Bosons with pair hopping on the triangular tube at filling 1

Each site of the infinite triangular tube (three legs, joined by a triangle of rungs at every step) holds any number of bosons, n = b†b. A site has 2 leg bonds and 2 rung bonds.
H = −Σ_leg K_ij − 3 Σ_rung K_ij + Σ u_i, with K_ij = b_i†b_j + (2/3)b_i†²b_j² + h.c. and u = 20n(n − 1).
Bound e, the lowest energy per site at mean density ⟨n⟩ = 1.

Bounds and percentage ranges are rounded outwards (lower ends down, upper ends up), and the tail's coefficients down. Gaps and other percentages come from the printed numbers.

Anderson's bound writes H as a sum of overlapping cluster Hamiltonians h, each at least its lowest level. A chemical potential handles the density: replacing u by v = u − n shifts e by −1. Each h conserves N = Σ n, so small N can be diagonalized (levels at or near the minimum are rounded down, to certified floors). For the tail of large N, h is bounded by a sum of one-site floors, since K_ij ≤ κ_i + κ_j with κ = (1/3)n + (2/3)n².
A leg bond has h = −K₁₂ + (1/8)(v₁ + v₂). On |1, 1⟩, |2, 0⟩ (symmetrized) it is [−1/4, −2; −2, 41/12]. For N = 0…2 the lowest levels are 0, −1.125, −1.1299. For whole n the floor is (11/6)n² − (71/24)n ≥ 3n − 55/12 on each end, so h ≥ 3N − 55/6, which is at least −0.1667 from N = 3 on.
A rung bond has 3 times the h of a leg bond.
So e ≥ 1 − 1.1299 − 3.3897 ≥ −3.520.

For the star of bonds around a site, let h be 0.67u − 9.99n at the centre, plus the mean of 0.05u + 0.09n − K over its 2 leg neighbours, plus the mean of 0.28u − 2.88n − 3K over its 2 rung neighbours. For N = 0…7 the lowest levels are 0, −10.532, −12.856, −14.365, −14.5545, −14.552, −13.985, −13.123, and none is below −11.889 from there to N = 16. For whole n the floor is (161/15)n² − 24.724n ≥ n − 14.991 on the centre, (1/6)n² − (373/600)n ≥ n − 473/120 on each of 2 tips and 1.8n² − 4.74n ≥ n − 4.28 on each of 2 tips, so h ≥ N − 31.435, which is at least −14.435 from N = 17 on. The stars add up to H with u replaced by u − 12.78n, so e ≥ 12.78 − 14.5545 ≥ −1.775.

Trial states bound e from above. The best Gutzwiller product of one-site states that was found has probabilities P(0), P(1), … ≈ 0.072, 0.858, 0.067, 0.003, <0.001, … with |⟨b⟩| = 0.61. From its unrounded amplitudes, on-site energy 3.0283 and hopping −3.2791 give e ≤ −0.250. Products of clusters of 2 sites, holding 1/6 of the leg bonds and 1/3 of the rung bonds, give −0.473. A pair gas starts from n = 1 everywhere, with energy 0. Exciting a bond to (|2, 0⟩ + |0, 2⟩)/√2 costs Δ = 40, with matrix element τ = 2 and 6 on leg and rung bonds. Let ψ be the square root of a distribution that excites disjoint bonds with weight y² each, y = 0.046 and 0.14. As ψ ≥ 0 and no off-diagonal element of H is positive, other hops can be dropped, and a bond that is excited with probability w adds at most w(Δ − 2τ/y). The monomer–dimer recursion gives w ≥ 0.001951 and 0.01837. With 1 and 1 bonds per site that adds at most −0.931, so e ≤ −0.931. Matrix-product states of bond dimension 2, 4, 8 and 12 give −0.838, −1.417, −1.462 and −1.474.

In the table, a cluster's bonds first have equal weights within a class, each with its share of its ends. Then each u, n and bond gets its own weight. The chemical potential is optimized for every entry. Sectors up to the listed N (lower for a row's smaller clusters) are certified one by one, on symmetric states, which hold the lowest level by Perron–Frobenius. A double star is a bond and every bond that touches it. A star's rim is the bonds among its tips. 'With all neighbours' adds every adjacent site, and all bonds among them. An asterisk means that the tail's floor is reached, so a higher N could do better. Gaps from the reweighted bounds to −1.474 are relative to T = 3.68, the size of the hopping energy in the matrix-product state.
clusters | sites | N ≤ | states in the largest sector | e ≥ (equal) | e ≥ (reweighted) | gap | seconds
bonds | 2, 2 | 24 | 13 | −3.520 | −3.520 | 56% | 0.2
triangles + leg bonds | 3, 2 | 6 | 7 | −2.729 | −2.729 | 34% | 0.08
4-rings | 4 | 8 | 45 | −2.414 | −2.414 | 26% | 0.05
stars | 5 | 19 | 2640 | −1.938 | −1.772 | 8.1% | 3
stars with their rims | 5 | 19 | 2640 | −1.910 | −1.752 | 7.6% | 3
sections 2 sites long | 6 | 11 | 392 | −1.695 | −1.695 | 6.0% | 0.2
double stars | 8, 7 | 17 | 58773 | −1.806 | −1.630* | 4.2% | 43
bonds with all neighbours | 8, 7 | 17 | 88605 | −1.755 | −1.596* | 3.3% | 61
triangles with all neighbours | 9 | 16 | 62634 | −1.590 | −1.533* | 1.6% | 31

For the triangles with all neighbours, leaving the weights of n, of u or of the bonds unoptimized gives −1.580, −1.584 or −1.588. With all weights free, also making equivalent sites agree on every P(n) up to n = 4 adds nothing visible. Thus −1.533 ≤ e ≤ −1.474, and the Gutzwiller bound is too high by 33% to 35% of T.

With the hopping scaled by s, using reweighted sections 2 sites long:
s | e ≥ | Gutzwiller e ≤ | its largest |⟨b⟩|
1/4 | −0.075 | 0.000 | 0
1/2 | −0.327 | 0.000 | 0
3/4 | −0.827 | 0.000 | 0
5/4 | −3.061 | −1.534 | 0.83
As e is concave in s, the true hopping energy at s = 1 is at least (−3.061 + 1.474)/0.25 = −6.348 and at most (−1.474 + 0.827)/0.25 = −2.588.